The Ge–H spin correlation in germylene from density matrices under an energy cap

Germylene, GeH₂, lies in the yz plane, with z pointing from Ge along the bisector of its two equal bonds. It has Ge–H = 1.60 Å and ∠HGeH = 91°. Ĥ is the Coulomb Hamiltonian of 6 electrons (28 more are frozen) in 6 orbitals: 8a₁² 4b₂² 9a₁² of Hartree–Fock (RHF) in cc-pVDZ, and the 3 virtual combinations closest to the STO-3G space. Its rounded integrals define a finite-basis problem, not the continuum one. Energies are in mEh, with totals counted from E(RHF) = −2076.444 Eh. The Fock levels are 8a₁ −673 (67% on Ge), 4b₂ −435 (62% on H), 9a₁ −337 (79% on Ge), 4b₁ 94 (100% on Ge), 5b₂ 347 (62% on Ge) and 10a₁ 446 (54% on Ge). Percentages are uncertified weights of orbitals on sets of like atoms and, below, of vectors in excitations i → a of the RHF determinant (only the largest are listed).

ψ is the lowest of 56 ¹A₁ states (in C₂v), and A is the Ge–H spin correlation, the scalar product of the valence spins on the two atoms, averaged over the 2 such bonds. Operators are projected on these states. Atomic orbitals are the valence STO-3G functions, projected on the active orbitals and Löwdin-orthogonalized. Enclose ⟨A⟩ in ψ by semidefinite programs over the 135 elements of the one- and two-electron density matrices, given the electron number N, the spin S and an upper bound U on the energy. Bounds are rounded outwards. Widths are taken from the printed bounds; other table entries, intermediate steps and diagnostics use unrounded values.

On the ¹A₁ states, verified factorizations give A₋ = −1 ≤ A ≤ A₊ = 0. Every state has ⟨O†O⟩ ≥ 0 for O ~ aa (D), a†a† (Q) and a†a (G), and ⟨O†O + OO†⟩ ≥ 0 for aaa (T1) and a†aa (T2). For O ~ a†a that keep its spin and spatial symmetry, the eigenstate ψ also obeys 4 Brillouin equations ⟨[Ĥ, O]⟩ = 0 (B) and, being the lowest, stability, ⟨[O†, [Ĥ, O]]⟩ ≥ 0 (St). So ⟨A⟩ lies between the extremes of A over all density matrices that pass these tests and have ⟨Ĥ⟩ ≤ U; no gap is needed. With U = −40.51, from full CI, verified dual solutions give these intervals, whose widths are in units of 0.0857, the distance from RHF's −0.3632 to the uncertified true −0.4489:
conditions | largest block | seconds | energy ≥ | ⟨A⟩ | width
D and occupations ≤ 2 | 10 | 0.30 | −1029 | [−2.25, 1.13] | 39
DQ | 10 | 0.32 | −79 | [−0.74, −0.27] | 5.5
DQG | 14 | 0.56 | −45.8 | [−0.53, −0.40] | 1.5
DQG + B | 14 | 0.55 | −45.8 | [−0.53, −0.40] | 1.5
DQG + T1 + T2 | 72 | 4.1 | −40.541 | [−0.4532, −0.4447] | 0.099
DQG + T1 + T2 + B | 72 | 4.1 | −40.541 | [−0.4531, −0.4448] | 0.097

B removes under 3% of the DQG width. It cannot raise the energy bound, since the relaxed set is closed under orbital rotations. T1 and T2 take the distance from that bound to U from 5.29 to 0.031, for which a square-root law predicts a width of 0.13×√(0.031/5.29) ≈ 0.010; it is 0.0085. Keeping occupations between 0 and 2, DQG + B gives [−0.54, −0.39] without D, [−0.57, −0.37] without Q and [−0.74, −0.28] without G.

On states of this N and S, with the squares O†O sorted by O's spin, the DQG certificates read, with rounded multipliers, A + 0.53 ⪰ 0.00530(U − Ĥ) + squares, whose mean in ψ includes 36% from triplet G, 32% from singlet G and 18% from singlet D; and −0.40 − A ⪰ 0.00486(U − Ĥ) + squares, whose mean in ψ includes 36% from singlet D, 33% from singlet G and 15% from singlet Q. DQG's extreme one-electron density matrices (uncertified) differ most in:
element | at the minimum | in ψ | at the maximum
4b₂–5b₂ | 0.043 | 0.013 | −0.034
5b₂ | 0.062 | 0.030 | 0.021
4b₂ | 1.939 | 1.973 | 1.980
10a₁ | 0.049 | 0.025 | 0.019
The minimum has |⟨[Ĥ, O]⟩| = 38 for the rotation of 4b₂ into 5b₂, and a violated doublet T2 condition, led by a†(4b₂) a(4b₂) a(5b₂). The maximum has |⟨[Ĥ, O]⟩| = 44 for the rotation of 4b₂ into 5b₂, and a violated doublet T2 condition, led by a†(10a₁) a(5b₂) a(9a₁).

Looser caps give these intervals, beside the extremes over genuine states under the same cap:
cap U | all ¹A₁ states (uncertified) | DQG | DQG + B | DQG + B + St
none | – | [A₋, A₊] | [A₋, A₊] | [A₋, A₊]
0 (RHF) | [−0.61, −0.30] | [−0.64, −0.29] | [−0.63, −0.29] | [−0.63, −0.30]
−39.3 (CISD) | [−0.476, −0.422] | [−0.53, −0.39] | [−0.53, −0.39] | [−0.53, −0.39]
−40.51 (full CI) | [−0.4504, −0.4473] | [−0.53, −0.40] | [−0.53, −0.40] | [−0.53, −0.40]

The RHF value, −0.36321, is first excluded by DQG, and DQG + T1 + T2 + B proves that correlation in this space lowers ⟨A⟩ by 0.0815 to 0.0899. ⟨A⟩ is negative, as DQ is the first to prove.